Ground state of 28 particles with the Coulomb repulsion 1/r on a cone

28 identical classical particles lie on the cone z = ρ, ρ ≤ 1 (ρ is the distance from the z axis). Each of the 378 pairs adds v = 1/r, with r the straight-line distance. Enclose the lowest energy E₀ over all configurations.

Bounds, including the cost of any other n, are rounded outwards (lower ones down, upper ones up). Gaps come from the printed bounds.

The tangent in r² at r = 1.44 gives v ≥ 1.0416 − 0.16745r² (rounded outwards). All points lie in a ball of squared radius 1, so Σ_pairs r² ≤ 784, and E₀ ≥ 262. A regular 28-gon at ρ = 1 has the distances 0.224, 0.445, 0.661, 0.868, 1.064, 1.247, 1.414, 1.564, 1.693, 1.802, 1.888, 1.95, 1.987, 2. Unrounded, they give v = 4.466, 2.247, 1.514, 1.152, 0.9398, 0.8019, 0.7071, 0.6395, 0.5905, 0.5550, 0.5297, 0.5129, 0.5032, 0.5000, so E₀ ≤ 431.5.

The best of 600 numerical descents (point group Cs), with its particles grouped by place on the meridian, and with distances and energies from the unrounded positions:
particles | ρ | z | azimuths φ (°) | nearest r | Σv within
1 | 0 | 0 | – | 0.373 | 0
2 | 0.264 | 0.264 | 85 265 | 0.373 | 1.8944
2 | 0.57 | 0.57 | 175 355 | 0.584 | 0.8776
4 | 0.629 | 0.629 | 53 118 233 297 | 0.53 | 6.4573
19 | 1 | 1 | 0 19 38 57 76 95 114 133 152 171 189 208 227 246 265 284 303 322 341 | 0.33 | 176.3767
Pairs between rows add 5.3583 (1 with 2), 2.4823 (1 with 3), 4.5001 (1 with 4), 13.4350 (1 with 5), 5.7275 (2 with 3), 11.3739 (2 with 4), 30.5725 (2 with 5), 10.6506 (3 with 4), 36.0201 (3 with 5), 74.7852 (4 with 5). The total, verified and rounded up, gives E₀ ≤ 380.512.

Let K(x, x′) = Σ_m K_m(s, s′) cos m(φ − φ′), s being the place on the meridian. If each K_m is a positive semidefinite form in a few functions of s, then Σ_ij K, with i = j included, is a sum of squares. Subtracting it and sharing the one-body terms among the pairs gives E₀ ≥ 378 min [v − 2K(x, x′) + W(x) + W(x′)] with W = −K(x, x)/27. With functions adapted to the trial configuration above, a semidefinite program picks K at sampled positions, and the minimum is then bounded rigorously on small cells that cover all positions. Its dual, the relaxed optimum, is a pair distribution that no configuration need have. The table gives its (uncertified) particle count and mean z in zones cut midway between the rows above. Gaps are relative to 28a|v′(a)| = 85.4, with a = 0.328 the median nearest distance.
functions for m = 0, 1, … | relaxed optimum | lower bound | gap | seconds
4 2 2 1 1 | 2.41 at ≈0, 0.28 at 0.33, 1.66 at 0.53, 0.03 at 0.68, 23.62 at 1 | 340.0 | 47% | 4.7
5 3 3 2 2 1 1 1 | 1.43 at ≈0, 0.64 at 0.26, 3.56 at 0.49, 0.53 at 0.66, 21.84 at 1 | 365.0 | 18% | 6.1
7 5 5 4 3 3 2 2 1 1 1 1 | 1.19 at ≈0, 2.03 at 0.33, 2.76 at 0.55, 1.78 at 0.64, 20.24 at 1 | 377.11 | 4.0% | 6.1
10 8 7 7 6 5 5 4 3 3 3 2 1 1 1 1 1 | 1 at ≈0, 2.01 at 0.27, 2.12 at 0.57, 3.51 at 0.62, 19.36 at 1 | 380.281 | 0.27% | 12
13 10 10 9 8 8 7 6 6 5 5 4 4 3 3 2 2 1 1 1 1 | 1 at ≈0, 2.01 at 0.27, 1.81 at 0.56, 3.88 at 0.62, 19.3 at 1 | 380.388 | 0.15% | 25

A harmonic costs nothing on a thin ring where its own sum vanishes. On the trial's largest row, the unrounded angles give Σ_ij cos m(φ − φ′) = 3×10⁻⁷, 0.01, 2×10⁻⁷, 0.01, 1×10⁻⁹, 0.01, 1×10⁻⁵, 3×10⁻⁶, 7×10⁻⁵, 5×10⁻⁵, 5×10⁻⁵, 2×10⁻⁵, 0.04, 7×10⁻⁸ for m = 1 to 14. Of the best kernel's gap of 0.124 (with shares from unrounded values), 19% is the trial's Σ_ij K, led by m = 0 (13%). Passing from sampled positions to whole cells loses 67%, and the rest is pairs above the minimum.

The number n of particles with z < 0.8125 is 9 in the trial and 8.7 in the best kernel's relaxed optimum. Once n is fixed, pairs with two, one or no particles there can have separate minima. For n = 9 a new kernel gives 36 × 1.0130091 + 171 × 1.0124735 + 171 × 0.9991339 ≥ 380.453. One more kernel is made for n = 0 to 8 together and one for n = 10 to 28 together (101 s in all), and each n takes the best bound from any kernel, the earlier ones included:
n | E, at least
0 to 6 | 381.735
7 | 381.212
8 | 380.630
9 | 380.453
10 | 381.132
11 | 382.160
12 to 28 | 383.213
Every ground state thus has n = 9, and any other n costs at least 0.11 more. In all, 380.453 ≤ E₀ ≤ 380.512, a gap of 0.069% against the tangent's 139%.